A one-dimensional cluster ABCD with contact forces

The real line holds one particle A of mass 2, one particle B of mass 2, one particle C of mass 3 and one particle D of mass 1. H = Σpᵢ²/2mᵢ + Σgᵢⱼδ(xᵢ − xⱼ) over six pairs (ħ = 1), where g(AB) = −1, g(AC) = −3, g(AD) = −4, g(BC) = −1, g(BD) = 1 and g(CD) = −2. Is ABCD stable, and where is the bottom E of its spectrum?

Decimal bounds, including those on the margin of stability, are rounded outwards (lower ones down, upper ones up). Percentages come from the printed bounds.

A pair of reduced mass μ has the cusp exp(−κ|x|), with κ = −μg: κ(AB) = 1 × 1 = 1, κ(AC) = 3 × 6/5 = 18/5, κ(AD) = 4 × 2/3 = 8/3, κ(BC) = 1 × 6/5 = 6/5, κ(BD) = −1 × 2/3 = −2/3 and κ(CD) = 2 × 3/4 = 3/2. So AB is bound at −½ × 1 × 1 = −1/2, AC is bound at −½ × 18/5 × 3 = −27/5, AD is bound at −½ × 8/3 × 4 = −16/3, BC is bound at −½ × 6/5 × 1 = −3/5 and CD is bound at −½ × 3/2 × 2 = −3/2.

Hall–Post: the internal kinetic energy is the sum of the pairs' relative ones with weights (mᵢ + mⱼ)/8, and each weight divides that pair's energy. Dropping the BD repulsion leaves E ≥ −(1/2)/(1/2) − (27/5)/(5/8) − (16/3)/(3/8) − (3/5)/(5/8) − (3/2)/(1/2) = −1252/45 ≥ −27.8223.

Barta: E is at least the least Hψ/ψ of any positive ψ. The product ψ of the six cusps cancels every δ, and decays in each gap at the rate a = Σκ of the pairs spanning it. With vᵢ = −∂ᵢ ln ψ/mᵢ, the twelve orderings up to reflection have
ordering | a | v | Hψ/ψ = −Σ½mv² | probability, rounded to sum to 1
ABCD | 109/15, 34/5, 7/2 | −109/30, 7/30, 11/10, 7/2 | −4769/225 | 0.0365
ABDC | 109/15, 34/5, 63/10 | −109/30, 7/30, 1/2, 21/10 | −4499/225 | 0.0203
ACBD | 109/15, 191/30, 7/2 | −109/30, 3/10, 43/30, 7/2 | −4841/225 | 0.0390
ACDB | 109/15, 191/30, 23/15 | −109/30, 3/10, 29/6, 23/30 | −5761/225 | 0.0890
ADBC | 109/15, 163/30, 63/10 | −109/30, 11/6, −13/30, 21/10 | −4879/225 | 0.0254
ADCB | 109/15, 163/30, 23/15 | −109/30, 11/6, 13/10, 23/30 | −4051/225 | 0.1042
BACD | 23/15, 34/5, 7/2 | −23/30, −79/30, 11/10, 7/2 | −3479/225 | 0.1729
BADC | 23/15, 34/5, 63/10 | −23/30, −79/30, 1/2, 21/10 | −3209/225 | 0.0961
BCAD | 23/15, 163/30, 7/2 | −23/30, −13/10, 29/30, 7/2 | −2291/225 | 0.2164
BDAC | 23/15, 191/30, 63/10 | −23/30, −29/6, 1/30, 21/10 | −4249/225 | 0.1026
CABD | 63/10, 191/30, 7/2 | −21/10, −1/30, 43/30, 7/2 | −3329/225 | 0.0449
CBAD | 63/10, 163/30, 7/2 | −21/10, 13/30, 29/30, 7/2 | −3119/225 | 0.0527
The least value, in ACDB, proves E ≥ −5761/225 ≥ −25.6045. The probabilities go as 1/Πa, and averaging with their unrounded values gives E ≤ −16.3032.

The v need not be a gradient. Squaring ∂ᵢ + mᵢvᵢ proves E ≥ −max Σ½mv² whenever the separation speeds of two neighbours, before and after their exchange, add up to at least −2g: 2 for AB, 6 for AC, 8 for AD, 2 for BC, −2 for BD and 4 for CD. The optimum rounds to this, with v reversed and negated in mirror images.
ordering | v | Σ½mv²
ABCD | −3.19, 0.21, 0.88, 3.3 | 16.8268
ABDC | −3.37, 0.4, 0.3, 1.88 | 16.8635
ACBD | −3.24, 0.21, 1.54, 2.79 | 16.8274
ACDB | −3.04, 0.42, 3.76, 0.51 | 16.8351
ADBC | −3.15, 1.41, −0.49, 1.95 | 16.8604
ADCB | −3.54, 0.77, 1.43, 0.99 | 16.8755
BACD | −1.06, −2.46, 0.99, 4.05 | 16.8466
BADC | −1.05, −2.82, 1.23, 2.17 | 16.8747
BCAD | −1.09, −1.53, 1.02, 4.71 | 16.8319
BDAC | −0.61, −4.36, −0.41, 2.13 | 16.85035
CABD | −2.36, 0.19, 1.64, 3.39 | 16.82615
CBAD | −2.16, 0.28, 0.83, 4.27 | 16.88215
In BCAD, for instance, BC has −0.44 + 2.44 = 2 with CBAD, CA has 2.55 + 3.45 = 6 with BACD and AD has 3.69 + 4.31 = 8 with BCDA. Hence E ≥ −16.88215.

For an upper bound, let the rate in a gap depend freely on the two groups that it separates: a = 6.8 for A–BCD, 1.8 for B–ACD, 6.4 for C–ABD, 4 for D–ABC, 7 for AB–CD, 6 for AC–BD and 6 for AD–BC.
ordering | probability, rounded to sum to 1 | v | Σ½mv² | contacts Σga
ABCD | 0.0408 | −3.4, −0.1, 1, 4 | 21.07 | −6.8 − 7 − 8 = −21.8
ABDC | 0.0255 | −3.4, −0.1, 0.6, 32/15 | 18.58 | −6.8 + 7 − 12.8 = −12.6
ACBD | 0.0477 | −3.4, 4/15, 1, 4 | 20.67 | −20.4 − 6 + 4 = −22.4
ACDB | 0.1059 | −3.4, 4/15, 4.2, 0.9 | 21.30 | −20.4 − 12 + 1.8 = −30.6
ADBC | 0.0298 | −3.4, 0.8, −0.2, 32/15 | 18.75 | −27.2 + 6 − 6.4 = −27.6
ADCB | 0.1059 | −3.4, 0.8, 1.4, 0.9 | 15.63 | −27.2 − 12 − 1.8 = −41
BACD | 0.1543 | −0.9, −2.6, 1, 4 | 17.07 | −1.8 − 21 − 8 = −30.8
BADC | 0.0964 | −0.9, −2.6, 0.6, 32/15 | 14.58 | −1.8 − 28 − 12.8 = −42.6
BCAD | 0.1800 | −0.9, −1.4, 1, 4 | 12.75 | −1.8 − 18 − 16 = −35.8
BDAC | 0.1125 | −0.9, −4.2, −0.2, 32/15 | 16.50 | 1.8 − 24 − 19.2 = −41.4
CABD | 0.0506 | −32/15, 0.2, 1, 4 | 15.87 | −19.2 − 6 + 4 = −21.2
CBAD | 0.0506 | −32/15, 0.2, 1, 4 | 15.87 | −6.4 − 6 − 16 = −28.4
The unrounded entries give E ≤ −16.5701, and sums of 3, 8 and 24 such functions give −16.6115, −16.6539 and −16.6702 (0.91 s).

Against E ≤ −16.6702, relative gaps are 67% for Hall–Post, 54% for Barta and 1.1% for the unrounded v, whose bound is −16.8487 (20 ms). Dropping the BD repulsion lowers that to −18.050. Uncertified, the optimum's multipliers (and the trial state) give probability 0.151 (0.168) to BCAD, 0.145 (0.150) to BACD and 0.126 (0.117) to BDAC, the trial state's three likeliest orderings, while ⟨δ⟩ is 1.59 (1.53) for AB, 4.28 (4.26) for AC, 3.26 (3.23) for AD, 1.63 (1.61) for BC, 0.91 (1.06) for BD and 2.76 (2.79) for CD.

The same bound on the fragments gives thresholds of at least −15.7551 for B + ACD, at least −7.5313 for D + ABC, −89/15 for AD + BC, at least −5.4211 for C + ABD, −27/5 for AC + BD, −2 for AB + CD and at least −1.7323 for A + BCD. So ABCD is stable, by at least 0.9151, or about 5.5% of |E|.